An image state outside a metal in a pressing field

The image charge is 1, and its plane lies β = 1 behind the wall, so v = 0.25/(z + 1). In atomic units H = −½ d²/dz² + V on the continuum z > 0, with a hard wall at 0 and V = −v + 0.0005z. Enclose E, the lowest level.

Bounds are rounded outwards (lower ones down, upper ones up), and coefficients so as to lower each tangent and raise the parabola; even an exact value may get a small safety margin. Gaps and percentages come from the printed numbers.

Near 0, v ≈ 0.25 − 0.25z, and far out v ≈ 0.25/z − 0.25/z². Since V ≥ −0.25/z, the Coulomb level with no nodes, n = 1, gives E ≥ −0.25²/(2·1²) = −1/32. V is convex in 1/z, so it lies above its tangent at z = 5.2, −0.00131 − 0.1894/z. Hence E ≥ −0.00131 − 0.1894²/(2·1²) ≥ −0.01925. V is concave in z², so it lies below the parabola −0.03399 + 0.0001667z² that touches at z = 9. Its frequency is ω = √0.0003334, so E ≤ −0.03399 + 1.5ω ≤ −0.0066.

The positive function ψ = z (z + 3.1)^(0.558) exp(−0.238z) has
  Hψ/ψ = V − 0.028322 + 0.058/z + 0.312804/(z + 3.1) + 0.123318/(z + 3.1)².
Interval arithmetic shows that this exceeds −0.0158 everywhere, so by Barta's theorem E does too.
Some values, each from the unrounded v:
z | z·v | V | tangent | parabola | Hψ/ψ
0.2 | 0.0417 | −0.208 | −0.948 | −0.0340 | 0.160
0.8 | 0.111 | −0.138 | −0.238 | −0.0339 | −0.00600
2 | 0.167 | −0.0823 | −0.0960 | −0.0333 | −0.0156
4 | 0.200 | −0.0480 | −0.0487 | −0.0313 | −0.0153
6 | 0.214 | −0.0327 | −0.0329 | −0.0280 | −0.0155
8 | 0.222 | −0.0238 | −0.0250 | −0.0233 | −0.0157
10 | 0.227 | −0.0177 | −0.0203 | −0.0173 | −0.0157
20 | 0.238 | −0.00190 | −0.0108 | 0.0327 | −0.0136
40 | 0.244 | 0.0139 | −0.00605 | 0.233 | −0.00565

Temple's E ≥ ⟨H⟩ − variance/(ρ − ⟨H⟩) needs a floor ρ under all but one level. The tangent at z = 13, with n = 2, gives 0.01172 − 0.3001²/(2·2²) ≥ 0.00046. That is used as ρ. The trial φ = z (1 + 0.29z)exp(−0.29z) has Hφ = z (0.12615 − 0.0121945z)exp(−0.29z) + Vφ, so ⟨H⟩ ≈ 0.01802 − 0.03692 + 0.00369 = −0.01521, the first term being kinetic, with variance 1.23e-5. Subtracting 1.23e-5/0.0157 gives E ≥ −0.01600.

Lehmann's and Ritz's bounds from z (1 + αz)exp(−αz), with a geometric sequence of α chosen afresh in each row. The moments (uncertified) are Ritz's, and the variance is that of the mixture with the highest Temple bound. Gaps are relative to the last ⟨v⟩.
functions | first α | ratio | ⟨z⟩ | ⟨v⟩ | variance | lower | upper | gap/⟨v⟩ | seconds, given the α
1 | 0.29 | – | 7.39 | 0.0369 | 1.2e-5 | −0.01600 | −0.01520 | 0.022 | 0.01
2 | 0.28 | 3 | 7.58 | 0.0364 | 7.6e-7 | −0.015330 | −0.015283 | 0.0013 | 0.01
3 | 0.28 | 1.5 | 7.77 | 0.0358 | 3.4e-7 | −0.015325 | −0.015304 | 5.9e-4 | 0.02
5 | 0.3 | 1.3 | 7.80 | 0.0357 | 6.2e-8 | −0.0153095 | −0.0153068 | 7.6e-5 | 0.02
8 | 0.3 | 1.2 | 7.81 | 0.0357 | 1.3e-9 | −0.015307597 | −0.015307518 | 2.2e-6 | 0.03
12 | 0.3 | 1.2 | 7.81 | 0.0357 | 1.7e-11 | −0.01530751945 | −0.01530751855 | 2.5e-8 | 0.05

So −0.01530751945 ≤ E ≤ −0.01530751855. Half of the variance comes from z < 1.1 with one function, and from z < 37 with 12. Relative to ⟨v⟩, the earlier lower bounds fall short of the best upper one by 45% (Coulomb), 11% (tangent) and 1.4% (Barta).

Some low levels:
level | tangent | parabola | lower | upper
1 | −0.01925 | −0.0066 | −0.015308 | −0.015307
2 | 0.00046 | 0.01266 | 0.005609 | 0.005611
3 | 0.00931 | 0.02291 | 0.016363 | 0.016364
4 | 0.01554 | 0.03096 | 0.024530 | 0.024536